Rabi-coupled bosons on the ABAB chain at filling 1

Each site of the infinite ABAB chain (sites of two types alternate) holds any number of bosons a and b, with n = n_a + n_b. An A site (1/2 of all) has 2 neighbours, and a B site has 2 neighbours.
H = −Σ_⟨ij⟩ K_ij + Σ u_i, with K_ij = a_i†a_j + b_i†b_j + h.c. and u = 2n_a(n_a − 1) + 2n_b(n_b − 1) − (3/2)(a†b + b†a), to which B sites add n.
Bound e, the lowest energy per site at mean density ⟨n⟩ = 1.

Bounds and percentage ranges are rounded outwards (lower ends down, upper ends up). Gaps and other percentages come from the printed numbers.

Anderson's bound writes H as a sum of overlapping cluster Hamiltonians h, each at least its lowest level. A chemical potential handles the density: replacing u by v = u + 1.5n shifts e by 1.5. Each h conserves N = Σ n, so small N can be diagonalized (levels at or near the minimum are rounded down, to certified floors). For the tail of large N, h is bounded by a sum of one-site floors, since ±K_ij ≤ n_i + n_j, and minimizing over the composition, with a†b + b†a ≤ n, gives u ≥ n² − (7/2)n before the shift on B.
A bond, from A to B, has h = −K₁₂ + ½v₁ + ½v₂. For N = 0…6 the lowest levels are 0, −0.781, −1.187, −1.178, −0.727, 0.19, 1.579. For whole n the floor is 0.5n² − 2n ≥ 2n − 8 on A and 0.5n² − 1.5n ≥ 2n − 6 on B, so h ≥ 2N − 14, which is at least 0 from N = 7 on. So e ≥ −1.5 − 1.187 ≥ −2.687.

For the star of bonds around an A site, let h be 0.23u + 0.37n at the centre, plus the mean of 0.11u + 0.33n − 0.34K over its 2 neighbours. For N = 0…6 the lowest levels are 0, −0.166, −0.231, −0.2328, −0.183, −0.085, 0.062, and none is below 0.257 from there to N = 9. For whole n the floor is 0.23n² − 0.775n ≥ 0.2n − 1.03 on the centre and 0.055n² − 0.1425n ≥ 0.2n − 0.5325 on each of 2 tips, so h ≥ 0.2N − 2.095, which is at least −0.095 from N = 10 on.
For the star of bonds around a B site, let h be 0.89u + 1.38n at the centre, plus the mean of 0.77u + 1.34n − 1.66K over its 2 neighbours. For N = 0…6 the lowest levels are 0, −0.733, −1.23, −1.4843, −1.481, −1.203, −0.637, and none is below 0.225 from there to N = 9. For whole n the floor is 0.89n² − 2.505n ≥ 1.2n − 3.85 on the centre and 0.385n² − 1.5075n ≥ 1.2n − 4.67 on each of 2 tips, so h ≥ 1.2N − 13.19, which is at least −1.19 from N = 10 on.
The stars add up to H with u replaced by u + 1.71n, so e ≥ −1.71 + 1/2 × (−0.2328) + 1/2 × (−1.4843) ≥ −2.569.

Trial states bound e from above. The best Gutzwiller product of one-site states that was found has probabilities P(0), P(1), … ≈ 0.199, 0.488, 0.265, 0.045, 0.003, <0.001, … with |⟨a⟩| = 0.72 and |⟨b⟩| = 0.72 on A, and 0.363, 0.461, 0.155, 0.020, 0.001, <0.001, … with |⟨a⟩| = 0.63 and |⟨b⟩| = 0.63 on B. From its unrounded amplitudes, on-site energy −0.5876 and hopping −1.8068 give e ≤ −2.394. Products of clusters of 2 sites, holding 1/2 of the bonds, give −2.421. Matrix-product states of bond dimension 2, 4 and 8 give −2.464, −2.478 and −2.480.

In the table, a cluster's bonds first have equal weights within a class, each with its share of its ends. Then each u, n and bond gets its own weight. The chemical potential is optimized for every entry. Sectors up to the listed N are certified one by one, on symmetric states, which hold the lowest level by Perron–Frobenius. Gaps from the reweighted bounds to −2.480 are relative to T = 1.83, the size of the hopping energy in the matrix-product state.
clusters | sites | N ≤ | states in the largest sector | e ≥ (equal) | e ≥ (reweighted) | gap | seconds
bonds | 2 | 18 | 1330 | −2.687 | −2.687 | 11% | 0.2
stars | 3, 3 | 11 | 2240 | −2.580 | −2.569 | 4.9% | 1
4 consecutive sites | 4 | 14 | 116280 | −2.547 | −2.538 | 3.2% | 37

Once averaged over the lattice's symmetries, a state has the same ⟨n⟩, ⟨u⟩ and ⟨K⟩ throughout each class, and reweighting exploits that. The optimum of the equally weighted 4 consecutive sites has these uncertified averages:
part | averages | its best share of the class's u or K
α: 1 B site of degree 1 | ⟨n⟩ = 0.83, ⟨u⟩ = −0.18 | 0.13
β: 1 A site of degree 2 | ⟨n⟩ = 1.17, ⟨u⟩ = −1.20 | 0.80
γ: 1 B site of degree 2 | ⟨n⟩ = 0.83, ⟨u⟩ = −0.13 | 0.87
δ: 1 A site of degree 1 | ⟨n⟩ = 1.17, ⟨u⟩ = −1.26 | 0.20
1 bond α–β | ⟨K⟩ = 1.88 | 0.22
1 bond β–γ | ⟨K⟩ = 1.83 | 0.50
1 bond γ–δ | ⟨K⟩ = 1.88 | 0.28
After reweighting, ⟨u⟩ = −0.14 on B sites, ⟨u⟩ = −1.21 on A sites and ⟨K⟩ = 1.86 on bonds. Leaving the weights of n, of u or of the bonds unoptimized gives −2.542, −2.545 or −2.544. With all weights free, also making equivalent sites agree on every P(n) up to n = 4 adds nothing visible. At the reweighted optimum (−2.538) the 4-site cluster has N = 4. Thus −2.538 ≤ e ≤ −2.480, and the Gutzwiller bound is too high by 4.6% to 7.9% of T.

With the hopping scaled by s, using reweighted stars:
s | e ≥ | Gutzwiller e ≤
1/4 | −1.247 | −1.171
1/2 | −1.655 | −1.534
3/4 | −2.103 | −1.951
5/4 | −3.044 | −2.852
3/2 | −3.526 | −3.319
2 | −4.500 | −4.270
As e is concave in s, the true hopping energy at s = 1 is at least (−4.5 + 2.48)/1 = −2.02 and at most (−2.48 + 1.655)/0.5 = −1.65.